A ring of 18 squares around 1/10 of a flux quantum

· · · · · A ·
B C D E F G ·
H ○ ○ ○ ○ I ·
J K L M N O P
· · Q R · · ·

A flux f = 1/10 threads the hole ○, and the lettered unit squares are field-free, with Neumann walls. Bound the lowest eigenvalue λ₁ of the continuum magnetic Laplacian.

Bounds, including those on the difference between two levels, are rounded outwards (lower ones down, upper ones up). Gaps and that difference come from the printed bounds.

For an upper bound, let ψ have constant modulus, and let its phase change only across the strips from the hole to the outside: C, D, E, F, H, I, K and N of length 1; LQ and MR of length 2. They add like resistors, to Σ1/length = 9, so λ₁ ≤ (π/5)²/(18×9) ≤ 0.00244.

From below, split ψ into its means on the squares and a remainder, which costs at least π². That gives 1/λ₁ ≤ 1/a + 1/π², where a is the lowest level of the squares' graph Laplacian, with the phase π/5 on JK. Less 0.00159, that matrix has these Gaussian pivots:

square | neighbours | diagonal | pivot
A | G | 0.99841 | 0.998
B | C H | 1.99841 | 1.998
C | B D | 1.99841 | 1.498
D | C E | 1.99841 | 1.331
E | D F | 1.99841 | 1.247
F | E G | 1.99841 | 1.196
G | A F I | 2.99841 | 1.161
H | B J | 1.99841 | 1.138
I | G O | 1.99841 | 1.119
J | H K | 1.99841 | 1.105
K | J L | 1.99841 | 1.094
L | K M Q | 2.99841 | 2.084
M | L N R | 2.99841 | 2.519
N | M O | 1.99841 | 1.601
O | I N P | 2.99841 | 1.435
P | O | 0.99841 | 0.302
Q | L R | 1.99841 | 1.340
R | M Q | 1.99841 | 5.9×10⁻⁵

All 18 are positive, so a > 0.00159 and λ₁ ≥ 0.00158. On Crouzeix–Raviart triangles of diameter h:

h | edges | Liu's bound | linear Ritz | gap/Ritz | time
1 | 125 | 0.00172 | 0.00208 | 17% | 10 ms
1/2 | 466 | 0.00181 | 0.00196 | 7.7% | 20 ms
1/4 | 1796 | 0.001854 | 0.001911 | 3.0% | 50 ms
1/8 | 7048 | 0.001870 | 0.001893 | 1.2% | 0.2 s

Given Liu's bound on a higher level, Lehmann–Goerisch with quartic elements encloses two.

f | graph bound | given | λ₁ | λ₂ | strips' bound
1/16 | 0.000621 | λ₃ ≥ 0.203 | 0.0007354 to 0.0007355 | 0.1603 to 0.1604 | π²/10368 ≤ 0.000952
1/10 | 0.00158 | λ₃ ≥ 0.216 | 0.001881 to 0.001882 | 0.1490 to 0.1492 | π²/4050 ≤ 0.00244
1/8 | 0.00247 | λ₃ ≥ 0.225 | 0.002937 to 0.002938 | 0.1415 to 0.1417 | π²/2592 ≤ 0.00381
1/4 | 0.00987 | λ₃ ≥ 0.27 | 0.01167 to 0.01168 | 0.1060 to 0.1061 | π²/648 ≤ 0.0153
3/8 | 0.0217 | λ₃ ≥ 0.313 | 0.02578 to 0.02580 | 0.07550 to 0.07551 | π²/288 ≤ 0.0343
7/16 | 0.0288 | λ₃ ≥ 0.329 | 0.03409 to 0.03410 | 0.06305 to 0.06307 | 49π²/10368 ≤ 0.0467
1/2 | 0.0334 | λ₃ ≥ 0.336 | 0.03933 to 0.03934 | 0.05644 to 0.05645 | π²/162 ≤ 0.0610

At f = 1/2 they avoid crossing by 0.0171 to 0.0172, and the lower quartic state has these probabilities, in percent and uncertified:

  ·   ·   ·   ·   · 6.0   ·
0.7 0.1 0.3 1.7 4.0 6.0   ·
1.9   ○   ○   ○   ○ 7.6   ·
3.7 5.6 7.9 9.0 9.2 9.1 9.5
  ·   · 8.6 9.1   ·   ·   ·